Consistent marginals for a spin-½ chain with XZ, X and Z terms

Each site n ∈ ℤ has a spin ½, with Pauli matrices Xₙ, Yₙ, Zₙ, and

H = Σₙ [XₙZₙ₊₁ + 2 Xₙ − 0.5 Zₙ].

Bound the ground-state energy per site, e, by requiring a cluster's density matrix to look translation invariant.

Gaps and percentages come from the printed, rounded numbers, unless stated otherwise.

On sites 1, 2, 3, sharing each term equally among its copies gives

K = (1/2) (X₁Z₂ + X₂Z₃) + (2/3) (X₁ + X₂ + X₃) − (1/6) (Z₁ + Z₂ + Z₃),

whose translates add up to H. The lowest of the 8 levels of K is −2.50824. So e ≥ −2.5083 (bounds are verified and rounded outwards). Averaged over translations, the true state has the same reduced density matrix (marginal) on sites 1, 2 and on 2, 3, and minimizing ⟨K⟩ under that condition raises the bound to −2.4363. To see what matters, each row below requires one more operator to have the same mean on all its copies in the cluster. Each was picked for its gain and simplicity, from up to 13 tried at that step.

operator | copies' means in the previous optimal density matrix | e ≥ | part of the full gain so far
Xₙ | −0.98, −0.80, −0.77 | −2.4462 | 86%
Zₙ | 0.491, 0.480, 0.511 | −2.4363 | 100%

The multipliers of these conditions add terms that cancel between translates. Rounded, they give the certificate

K′ = 0.5 X₁Z₂ + 0.5 X₂Z₃ − 0.15 X₁ + 2.05 X₂ + 0.1 X₃ − 0.85 Z₂ + 0.35 Z₃.

The lowest of the 8 levels of K′ is −2.4391. So e ≥ −2.4391. The last row's −2.4363 uses the multipliers before rounding, in a separate certificate.

On sites 1…4, equal shares give −2.48385, and equal marginals on 1, 2, 3 and on 2, 3, 4 give −2.43484.

operator | copies' means in the previous optimal density matrix | e ≥ | part of the full gain so far | lost if only this row is dropped (from unrounded values)
Xₙ | −0.98, −0.80, −0.85, −0.78 | −2.44193 | 86% | 15%
Zₙ | 0.490, 0.480, 0.496, 0.506 | −2.43786 | 94% | 13%
XₙZₙ₊₁ | −0.485, −0.451, −0.485 | −2.43503 | 99.6% | 6%

Rounded, the multipliers of these conditions give

K″ = 0.23 X₁Z₂ + 0.5 X₂Z₃ + 0.27 X₃Z₄ − 0.08 X₁ + 0.93 X₂ + 1.14 X₃ + 0.01 X₄ − 0.43 Z₂ − 0.29 Z₃ + 0.22 Z₄.

The lowest of the 16 levels of K″ is −2.435243. So e ≥ −2.43525. The last row's −2.43503 uses the multipliers before rounding, and the full −2.43484 uses all the conditions, in separate certificates.

Matrix-product states of bond dimension χ give e ≤ −2.434699 (χ = 2) and −2.434700 (χ = 4 to 32). The best product state found has −2.415669, so the correlation energy is about 0.019031. The table's three lower bounds impose no condition, equal means for the terms of H, and equal marginals. The gap from the third to −2.434700 is given relative to the correlation energy.

cluster | states | no condition | terms of H | marginals | gap | time
1, 2 | 4 | −2.621 | −2.463 | −2.463 | 149% | 0.3 s
1, 2, 3 | 8 | −2.5083 | −2.4363 | −2.4363 | 8.4% | 0.01 s
1…4 | 16 | −2.48385 | −2.43503 | −2.43484 | 0.74% | 0.02 s
1…5 | 32 | −2.471 | −2.43485 | −2.434706 | 0.032% | 0.03 s
1…6 | 64 | −2.464 | −2.434799 | −2.434703 | 0.016% | 0.2 s

Hence −2.434703 ≤ e ≤ −2.434700. The lower bound comes from the marginals on sites 1…6, by a separate certificate that is not printed.

uncertified mean | optimum on 3 spins | on 6 | trial state
XₙZₙ₊₁ | −0.471 | −0.466 | −0.466
Xₙ | −0.860 | −0.862 | −0.862
Zₙ | 0.492 | 0.491 | 0.491

The optimum has entropy under 0.01 bits on sites 1, 2, 3 but 0.04 on 1, 2, a drop that no translation-invariant state can have. On 1…6 the drop is 0.038 bits.

With coefficient g on O = Zₙ, equal marginals within sites 1…6 and freshly optimized trial states with χ ≤ 16 give:

g | e ≥ | e ≤ | product state | gap | ⟨O⟩ at the optimum | in the trial state
−0.25 | −2.318314 | −2.318312 | −2.301377 | 0.012% | 0.439 | 0.439
−0.5 | −2.434703 | −2.434700 | −2.415669 | 0.016% | 0.491 | 0.491
−0.75 | −2.563259 | −2.563256 | −2.542960 | 0.015% | 0.537 | 0.537
−1 | −2.702613 | −2.702609 | −2.681751 | 0.019% | 0.577 | 0.577
−1.5 | −3.009274 | −3.009271 | −2.988829 | 0.015% | 0.647 | 0.647